⁷³Ni in the p3/2–f5/2–p1/2–g9/2 shell model with a surface delta force

⁷³Ni is modelled as 17 neutrons outside an inert ⁵⁶Ni core, in the finite basis of the orbits 1p3/2, 0f5/2, 1p1/2 and 0g9/2 at ε = 0, 0.8, 1.1 and 3.5 MeV. They interact only through the surface delta force −4πA δ(Ω₁₂), with all radial integrals set to 1 and A = 0.25 MeV. Bound the ground-state energy E, the lowest of 2,293 levels.

After allowing for any numerical error, bounds are rounded outwards (lower ones down, upper ones up). Gaps come from the printed numbers, and each set of other percentages is rounded to sum to 100%, counting any unlisted rest.

Some diagonal elements of the interaction V, in MeV:
f5/2–f5/2, J = 0, 2, 4: −0.75, −0.17, −0.07
f5/2–p1/2, J = 2, 3: −0.30, 0
f5/2–g9/2, J = 2…7: 0, −0.06, 0, −0.14, 0, −0.37
p1/2–p1/2, J = 0: −0.25
p1/2–g9/2, J = 4, 5: 0, −0.23
g9/2–g9/2, J = 0, 2, 4, 6, 8: −1.25, −0.30, −0.16, −0.09, −0.05
Between J = 0 pairs in p3/2, f5/2, p1/2, g9/2, V ≈ [−0.50, −0.61, −0.35, −0.79; −0.61, −0.75, −0.43, −0.97; −0.35, −0.43, −0.25, −0.56; −0.79, −0.97, −0.56, −1.25].

Average over all determinants of (p3/2)⁴ (f5/2)⁶ (p1/2)² (g9/2)⁵. Pair counts times means of the unrounded V are 6·(−0.1667) for p3/2–p3/2, 24·(−0.1250) for p3/2–f5/2, 8·(−0.1250) for p3/2–p1/2, 20·(−0.1250) for p3/2–g9/2, 15·(−0.1500) for f5/2–f5/2, 12·(−0.1250) for f5/2–p1/2, 30·(−0.1250) for f5/2–g9/2, 1·(−0.2500) for p1/2–p1/2, 10·(−0.1250) for p1/2–g9/2 and 10·(−0.1389) for g9/2–g9/2. With Σε = 24.5, this centroid gives E ≤ 6.62.

H is the sum over 136 pairs of V + (ε₁ + ε₂)/16, whose lowest eigenvalues are at least −2.524 (J = 0⁺), −1.005 (J = 2⁺), −0.383 (J = 4⁺) and −0.317 (J = 3⁻). So E ≥ 136·(−2.524) ≥ −343.27. By Sasaki's bound one pair state holds at most (17 − 1)/2 = 8 pairs, so filling the multiplets gives E ≥ 8·(−2.524) + 40·(−1.005) + 72·(−0.383) + 16·(−0.317) ≥ −93.04.

Minimizing ⟨H⟩ over two-body density matrices that obey necessary conditions gives a lower bound. Coupled to good angular momentum, the matrix has 65 entries. D, Q and G require ⟨O†O⟩ ≥ 0 for O = aa, a†a† and a†a, and T1 and T2 require ⟨O†O + OO†⟩ ≥ 0 for a†a†a† and a†a†a, in blocks labelled by the rank and parity of O. Where a row's optimum clearly violates a block not yet imposed, one is named.
conditions | blocks, largest size | E ≥ | gap | violated eigenvalue | time
D | 13, 6 | −343.25 | 21767% | G(1⁺): −14 | 30 ms
DQ | 26, 6 | −13.47 | 1156% | G(1⁺): −1.0 | 50 ms
DG | 29, 9 | 3.65 | 86% | Q(0⁺): −0.16 | 0.1 s
DQG | 42, 9 | 4.14 | 55% | T2(3/2⁺): −0.17 | 0.1 s
+T1 | 63, 16 | 4.14 | 55% | T2(3/2⁺): −0.048 | 0.3 s
+T2 | 88, 50 | 4.18 | 53% | – | 2 s
From above, Hartree–Fock (0.3 s) gives 6.24 and diagonalization in the better parity sector (1,129 states, 0.2 s) gives 5.02. So 4.18 ≤ E ≤ 5.02 MeV, with the lower bound from the +T2 row, whose own certificate isn't printed. Gaps to that upper bound are shares of 1.60 MeV, the trial state's gain below the centroid.

In the trial state, the DQG certificate's squares make up its gap of 0.88 MeV (G 97%, Q 3%). Of its 16 G blocks, these matter most. Listed, from unrounded values, are the lowest eigenvalue at the DQ optimum, the MeV lost if the block is dropped, its squares' value in the trial state, and the main transitions in its leading square.
block | eigenvalue | loss | value | transitions
(1⁺) | −1.05 | 0.12 | 0.24 | 38% f5/2→p3/2, 24% p3/2→f5/2, 14% f5/2→f5/2
(3⁺) | −1.05 | 0.059 | 0.25 | 28% f5/2→f5/2, 25% p1/2→f5/2, 20% f5/2→p1/2
(2⁻) | −0.62 | 0.027 | 0.02 | 95% g9/2→f5/2, 5% f5/2→g9/2
(3⁻) | −0.62 | 0.026 | 0.02 | 66% g9/2→p3/2, 30% g9/2→f5/2
(5⁻) | −0.66 | 0.024 | 0.02 | 43% g9/2→f5/2, 38% g9/2→p1/2, 15% g9/2→p3/2
(4⁻) | −0.66 | 0.014 | 0.02 | 39% g9/2→p1/2, 33% g9/2→p3/2, 24% g9/2→f5/2
(2⁺) | −0.41 | 0.0055 | 0.002 | 32% f5/2→p3/2, 21% p3/2→f5/2, 20% p1/2→p3/2

The orbits' occupations (uncertified), and the number of pairs in the fullest J = 0 state, with I the total spin:
optimum | p3/2 | f5/2 | p1/2 | g9/2 | pairs | ⟨I²⟩
DQ | 3.58 | 5.21 | 1.71 | 6.50 | 10.44 | −285.8
DQG | 3.94 | 5.86 | 1.94 | 5.26 | 1.97 | 0.0
+T1 | 3.94 | 5.86 | 1.94 | 5.26 | 1.96 | 0.0
+T2 | 3.94 | 5.86 | 1.95 | 5.25 | 1.96 | 0.1
Hartree–Fock | 4.00 | 6.00 | 2.00 | 5.00 | 1.00 | 22.8
diagonalization | 3.96 | 5.90 | 1.96 | 5.18 | 1.44 | 24.8
The +T2 optimum is still no state, as an odd number of nucleons has ⟨I²⟩ ≥ 3/4.

With ⟨H⟩ ≤ 5.02 added, the last rung proves that the lowest state has, on average, 3.51 to 4.00 nucleons in p3/2, 5.22 to 6.00 in f5/2, 1.42 to 2.00 in p1/2 and 4.99 to 6.05 in g9/2.